Three particles on a line with contact forces, of masses 2, 2 and 1

In the 1D continuum (ħ = 1), three particles with masses 2, 2 and 1 have
H = p₁²/4 + p₂²/4 + p₃²/2 − δ(x₁₂) − 2δ(x₁₃) − 6δ(x₂₃).
E is the bottom of the spectrum at zero total momentum, with no exchange symmetry imposed. Here xᵢⱼ = xᵢ − xⱼ.

Final and intermediate bounds are rounded outwards (lower ones down, upper ones up). Percentage gaps come from the printed bounds.

1. Pairs. If the momentum k is conjugate to a separation x, the lowest level of ak² − gδ(x) is −g²/(4a). A sum of such terms is at least the sum of their minima, and repulsions can be dropped. If each particle splits its kinetic energy equally among its pairs, they get a = 1/4, 3/8, 3/8, and E ≥ −(1/(1/4) + 4/(3/8) + 36/(3/8))/4 = −83/3 ≥ −27.67.

2. Better shares. Each of these momenta is conjugate to its pair's separation, and is squared using p₁ + p₂ + p₃ = 0:
k₁₂ = 0.8p₁ − p₂/5, k₁₂² = 0.8p₁² + p₂²/5 − 0.16p₃²
k₁₃ = 3p₁/4 − p₃/4, k₁₃² = 3p₁²/4 − 3p₂²/16 + p₃²/4
k₂₃ = 0.4p₂ − 0.6p₃, k₂₃² = −0.24p₁² + 0.4p₂² + 0.6p₃²
The kinetic energy is at least 0.17k₁₂² + 0.382k₁₃² + 0.719k₂₃², term by term:
p₁²: 0.8·0.17 + (3/4)·0.382 − 0.24·0.719 ≤ 1/4
p₂²: 0.2·0.17 − (3/16)·0.382 + 0.4·0.719 ≤ 1/4
p₃²: −0.16·0.17 + (1/4)·0.382 + 0.6·0.719 ≤ 1/2
So E ≥ −(1/0.17 + 4/0.382 + 36/0.719)/4 ≥ −16.61.

3. Local energy. The kinks of ψ = exp(−(1/3)(3|x₁₂| + 4|x₁₃| + 12|x₂₃|)) cancel every δ. With the particles in a given order, ψ decays along each gap at a rate that sums the coefficients across it. Let Q = Σ (change of rate at a particle)²/(its mass). With rates in units of 1/3, Hψ/ψ = −(1/18)Q. Up to symmetry the orders are
123: rates 7, 16; Q = 7²/2 + 9²/2 + 16² = 321
132: rates 7, 15; Q = 7²/2 + 8² + 15²/2 = 201
213: rates 15, 16; Q = 15²/2 + 1²/2 + 16² = 369
By Barta's inequality the worst order, 213, gives E ≥ −(1/18)·369 = −20.5.

4. The same ψ as a trial state. An order's weight is its relative multiplicity (1 unless marked) over the product of its rates:
Σ weights = 1/112 + 1/105 + 1/240 = 19/840 ≤ 0.022620,
Σ weights·Q = 321/112 + 201/105 + 369/240 = 1769/280 ≥ 6.3178,
so E ≤ −(1/18)·6.3178/0.022620 ≤ −15.51.

Result: −16.61 ≤ E ≤ −15.51. Relative to the trial state's total binding, 15.51, the gaps are 78.4% (equal shares), 7.1% (tuned shares) and 32.2% (local energy). Orders equivalent to 213 hold 18.4% of ψ², and those equivalent to 132, with the largest weight, hold 42.1%.

The same argument bounds each pair of fragments. Their largest Q add up to one of these values, each shown for one split:
23 and 1: 12²/2 + 12² = 216
13 and 2: 4²/2 + 4² = 24
12 and 3: 3²/2 + 3²/2 = 9
So the break-up threshold is at least −(1/18)·216 = −12, and the cluster is bound by at least 3.51.

Second case. Three particles with masses 2, 1 and 2 have
H = p₁²/4 + p₂²/2 + p₃²/4 − 6δ(x₁₂) − 4δ(x₁₃) − δ(x₂₃).

1. Pairs. If each particle splits its kinetic energy equally among its pairs, they get a = 3/8, 1/4, 3/8, and E ≥ −(36/(3/8) + 16/(1/4) + 1/(3/8))/4 = −122/3 ≥ −40.67.

2. Better shares. Each of these momenta is conjugate to its pair's separation, and is squared using p₁ + p₂ + p₃ = 0:
k₁₂ = p₁/4 − 3p₂/4, k₁₂² = p₁²/4 + 3p₂²/4 − 3p₃²/16
k₁₃ = p₁/4 − 3p₃/4, k₁₃² = p₁²/4 − 3p₂²/16 + 3p₃²/4
k₂₃ = p₂/2 − p₃/2, k₂₃² = −p₁²/4 + p₂²/2 + p₃²/2
The kinetic energy is at least 52k₁₂²/75 + 32k₁₃²/75 + 0.12k₂₃², term by term:
p₁²: (1/4)(52/75) + (1/4)(32/75) − (1/4)·0.12 = 1/4
p₂²: (3/4)(52/75) − (3/16)(32/75) + (1/2)·0.12 = 1/2
p₃²: −(3/16)(52/75) + (3/4)(32/75) + (1/2)·0.12 = 1/4
So E ≥ −(36/(52/75) + 16/(32/75) + 1/0.12)/4 = −7625/312 ≥ −24.44.

3. Local energy. The kinks of ψ = exp(−(2/3)(6|x₁₂| + 6|x₁₃| + |x₂₃|)) cancel every δ. With rates in units of 2/3, Hψ/ψ = −(2/9)Q. Up to symmetry the orders are
123: rates 12, 7; Q = 12²/2 + 5² + 7²/2 = 243/2
132: rates 12, 7; Q = 12²/2 + 5²/2 + 7² = 267/2
213: rates 7, 7; Q = 7² + 7²/2 = 147/2
By Barta's inequality the worst order, 132, gives E ≥ −(2/9)·(267/2) = −89/3 ≥ −29.67.

4. The same ψ as a trial state.
Σ weights = 1/84 + 1/84 + 1/49 = 13/294 ≤ 0.044218,
Σ weights·Q = (243/2)/84 + (267/2)/84 + (147/2)/49 = 127/28 ≥ 4.5357,
so E ≤ −(2/9)·4.5357/0.044218 ≤ −22.79.

Result: −24.44 ≤ E ≤ −22.79. Relative to the trial state's total binding, 22.79, the gaps are 78.5% (equal shares), 7.2% (tuned shares) and 30.2% (local energy). Orders equivalent to 132 hold 26.9% of ψ², and those equivalent to 213, with the largest weight, hold 46.2%.

The same argument bounds each pair of fragments. Their largest Q add up to one of these values, each shown for one split:
23 and 1: 1² + 1²/2 = 3/2
13 and 2: 6²/2 + 6²/2 = 36
12 and 3: 6²/2 + 6² = 54
So the break-up threshold is at least −(2/9)·54 = −12, and the cluster is bound by at least 10.79.